Exactly solvable pieces for the SU(3) Heisenberg model on the Cairo pentagonal lattice, J = (1, 1/4)

SU(3) spins, each with three colours, sit on the infinite Cairo pentagonal lattice (the dual of the tiling 3².4.3.4). Its 2D cell has six sites (A1, A2, B1 to B4), and B2(0,−1) is B2 shifted by (0,−1) cells. Each cell's ten bonds form two symmetry classes:
class 1, J₁ = 1: A1–B1, A1–B2(0,−1), A1–B3, A1–B4, A2–B1(1,0), A2–B2, A2–B3, A2–B4(1,1) (making a connected net)
class 2, J₂ = 1/4: B1–B2, B3–B4(1,0) (making dimers)
H = Σ J Pᵢⱼ counts each bond once, and Pᵢⱼ swaps two sites' colours. Bound the ground-state energy per site, e.

Decimal bounds are rounded outwards (lower ones down, upper ones up). Gaps and percentages come from the printed numbers.

Let pₖ be the mean of ⟨P⟩ over class k. The classes have 4/3 and 1/3 bonds per site, so e = (4/3)p₁ + (1/12)p₂. An operator inequality on a small piece, averaged over its symmetry copies, constrains p₁ and p₂ in any state. Minimizing e under such constraints gives a lower bound. A piece's sites are numbered as listed. The sum C of all swaps within a set equals Σ (column − row) over the boxes of its Young diagram, which has at most three rows, and subsets' diagrams combine by the Littlewood–Richardson rule. Diagrams are given by row lengths, in the order of the C terms.

Single bonds allow −1 ≤ p₁, p₂ ≤ 1, so e ≥ −17/12, with the optimum p = (−1, −1).

Stars.
(a) On the three-arm star {B1, A1, B2, A2(−1,0)}, P₁₂+P₁₃+P₁₄ = C(1…4) − C(2…4) has minimum −2, at [2,1,1] [2,1] (C = −2, 0), and next −1, at [3,1] [3] (C = 2, 3). Its bonds 1–2, 1–4 (class 1) and 1–3 (class 2) give 2p₁ + p₂ ≥ −2, which the last optimum's −3 violates.
(b) On the four-arm star {A1, B1, B3, B4, B2(0,−1)}, P₁₂+P₁₃+P₁₄+P₁₅ = C(1…5) − C(2…5) has minimum −2, at [2,2,1] [2,2] (C = −2, 0) and [3,1,1] [3,1] (C = 0, 2), and next −1, at [4,1] [4] (C = 5, 6). Its four bonds of class 1 give 4p₁ ≥ −2, which the last optimum's −4 violates.
By (a) and (b), e = (1/12)(2p₁ + p₂) + (7/24)(4p₁) ≥ −1/6 − 7/12 = −3/4, now at p = (−1/2, −1).

Trial states give upper bounds.
A group of n sites, antisymmetrized in n colours, has P = −1 inside. Between groups of n and m sites with s colours in common, ⟨P⟩ = s/(nm).
Colour {A1, B4, B2(0,−1)} with 1,2,3 and {A2, B3, B1(1,0)} with 1,2,3, and repeat in every cell. Then p₁ = (4 × (−1) + 4 × 1/3)/8 = −1/3 and p₂ = 1/3, so e ≤ −5/12 < −0.4166.
Random colours have e = 17/36, and the trial state gains 8/9 on that.

Each row keeps the pieces above it, except in the last column. Gaps run from the exact fractions above to the −5/12 of the trial state, relative to that gain.
pieces added | inequalities kept for these pieces (the strongest for each left side) | e ≥ | gap | e ≥ from these and single bonds
single bonds | 4 | −1.4167 | 113% | −1.4167
stars | 3 | −0.7500 | 38% | −0.7500
Of the inequalities kept in all rows together, one isn't printed above, as no bound in the table needs it.

So −0.7500 ≤ e ≤ −0.4166. The trial state leaves slack 5/3 in (a) and 2/3 in (b). Multiplied by 1/12 and 7/24, that is 42% and 58% of the gap of 1/3. With e ≤ −5/12, the inequalities above force −0.500 ≤ p₁ ≤ −0.250. Separable pairs have p₁ ≥ 0, so there are entangled bonds in class 1.

With unweighted pieces alone, the bound depends on the number of colours as follows:
colours | inequalities that decide | e ≥
2 | 2p₁ + p₂ ≥ −1 (three-arm star); 4p₁ ≥ −1 (four-arm star) | −3/8
3 | 2p₁ + p₂ ≥ −2 (three-arm star); 4p₁ ≥ −2 (four-arm star) | −3/4
4 | p₂ ≥ −1 (bond); 4p₁ ≥ −3 (four-arm star) | −13/12
5, 6 or 8 | p₁ ≥ −1 (bond); p₂ ≥ −1 (bond) | −17/12